Intensity-dependent Rabi model with a Stark term: bounds on ⟨σz⟩

A doublet (σz = ±1, σ₊ = σ₋† = |↑⟩⟨↓|) couples to an untruncated oscillator a. In units of a's quantum,
H = a†a + 0.1σz + 0.5σz a†a + 0.4(a√(a†a) + √(a†a)a†)(σ₊ + σ₋).
Enclose ⟨σz⟩ in the lowest of the states that H connects to |0,↑⟩ (no quanta).

Bounds are rounded outwards (lower ones down, upper ones up), and pivots are rounded down. Widths come from the printed numbers.

a√(a†a)σ₋ annihilates |0,↑⟩, and √(a†a)a†σ₋ and √(a†a)a†σ₊ alternately generate |0,↑⟩, |1,↓⟩, |2,↑⟩, |3,↓⟩, |4,↑⟩, …. In this chain d(n) = ⟨n|H|n⟩ and β(n) = ⟨n−1|H|n⟩², counting sites from 0.
|2j,↑⟩: d(2j) = 2j + 0.1 + 0.5(2j) = 3j + 0.1, β(2j) = 0.16(2j)².
|2j+1,↓⟩: d(2j+1) = (2j+1) − 0.1 − 0.5(2j+1) = j + 0.4, β(2j+1) = 0.16(2j+1)².
Thus d = 0.1, 0.4, 3.1, 1.4, 6.1, 2.4, 9.1, 3.4, … and β = 0, 0.16, 0.64, 1.44, 2.56, 4, 5.76, 7.84, ….

The lowest state is a trial state for H + εσz, whose lowest level therefore obeys E(ε) ≤ E(0) + ε⟨σz⟩. So E(0) is needed from above, and E(±ε) from below. The state ψ = (99, −100, 38, −42, 16, −18, 7, −8, 3, −3, 1, −1) has Σψ² = 23722 and Σdψ² = 980.1 + 4000 + 4476.4 + 2469.6 + 1561.6 + 777.6 + 445.9 + 217.6 + 108.9 + 39.6 + 15.1 + 5.4 = 15097.8, and the links subtract 2(Σ|ψ(n−1)ψ(n)|√β(n)) ≥ 22302.4, so ⟨H⟩ ≤ (15097.8 − 22302.4)/23722 ≤ −0.3037. Its own value of σz, (9801 − 10000 + 1444 − 1764 + 256 − 324 + 49 − 64 + 9 − 9 + 1 − 1)/23722 ≈ −0.0254, is no bound.

For ε = 0.05, d(2j) = 3j + 0.15 and d(2j+1) = j + 0.35. For any weight q > 0, a link can lower the energy by at most qψ(n)² + (β/q)ψ(n−1)², by a completed square. So H ≥ diag R, with R(n) = d(n) − q(n) − β(n+1)/q(n+1) and q(0) = 0. The weights q(2j) = 0.8(2j) and q(2j+1) = 0.25(2j+1) give
R(2j) = 3j + 0.15 − 0.8(2j) − 0.64(2j+1) = 0.12j − 0.49,
R(2j+1) = j + 0.35 − 0.25(2j+1) − 0.2(2j+2) = 0.1j − 0.3.
Beyond site 11, R(n) ≥ R(12) = 0.23 ≥ x = −0.3081, so there the pivots of H − x, eliminated inwards by p(n) = d(n) − x − β(n+1)/p(n+1), are at least q(n). From q(12) = 9.6, rounding down:
p(11): 5.6581 − 23.04/9.6 → 3.2581
p(10): 15.4581 − 19.36/3.2581 → 9.5159
p(9): 4.6581 − 16/9.5159 → 2.9767
p(8): 12.4581 − 12.96/2.9767 → 8.1042
p(7): 3.6581 − 10.24/8.1042 → 2.3945
p(6): 9.4581 − 7.84/2.3945 → 6.1839
p(5): 2.6581 − 5.76/6.1839 → 1.7266
p(4): 6.4581 − 4/1.7266 → 4.1414
p(3): 1.6581 − 2.56/4.1414 → 1.0399
p(2): 3.4581 − 1.44/1.0399 → 2.0733
p(1): 0.6581 − 0.64/2.0733 → 0.3494
p(0): 0.4581 − 0.16/0.3494 → 0.0001
All are positive, so E(0.05) ≥ −0.3081.

For ε = −0.05, d(2j) = 3j + 0.05 and d(2j+1) = j + 0.45. The same q gives R(2j) = 0.12j − 0.59 and R(2j+1) = 0.1j − 0.2. Beyond site 11, R(n) ≥ R(12) = 0.13 ≥ x = −0.3057, and from q(12) = 9.6:
p(11): 5.7557 − 23.04/9.6 → 3.3557
p(10): 15.3557 − 19.36/3.3557 → 9.5864
p(9): 4.7557 − 16/9.5864 → 3.0866
p(8): 12.3557 − 12.96/3.0866 → 8.1569
p(7): 3.7557 − 10.24/8.1569 → 2.5003
p(6): 9.3557 − 7.84/2.5003 → 6.22
p(5): 2.7557 − 5.76/6.22 → 1.8296
p(4): 6.3557 − 4/1.8296 → 4.1694
p(3): 1.7557 − 2.56/4.1694 → 1.1417
p(2): 3.3557 − 1.44/1.1417 → 2.0944
p(1): 0.7557 − 0.64/2.0944 → 0.4501
p(0): 0.3557 − 0.16/0.4501 → 0.0002
So E(−0.05) ≥ −0.3057.

Hence ⟨σz⟩ ≥ (−0.3081 + 0.3037)/0.05 = −0.088 and ⟨σz⟩ ≤ (−0.3037 + 0.3057)/0.05 = 0.04. With more digits in the energies:
last site kept | ε | lower | upper | width/range of σz
5 | ±0.1 | −0.29 | 0.19 | 0.24
5 | ±0.01 | −1.28 | 1.17 | 1.2
5 | ±0.001 | −12.2 | 12.1 | 12
11 | ±0.1 | −0.14 | 0.10 | 0.12
11 | ±0.01 | −0.055 | 0.004 | 0.030
11 | ±0.001 | −0.20 | 0.15 | 0.18
27 | ±0.1 | −0.14 | 0.10 | 0.12
27 | ±0.01 | −0.037 | −0.013 | 0.012
27 | ±0.001 | −0.0263 | −0.0239 | 0.0012

The curvature −E″(0) ≈ 2.3 adds about 2.3|ε| to the width at small ε, while errors in the energies are divided by |ε|. From the row with last site 27 and ε = ±0.001, −0.0263 ≤ ⟨σz⟩ ≤ −0.0239.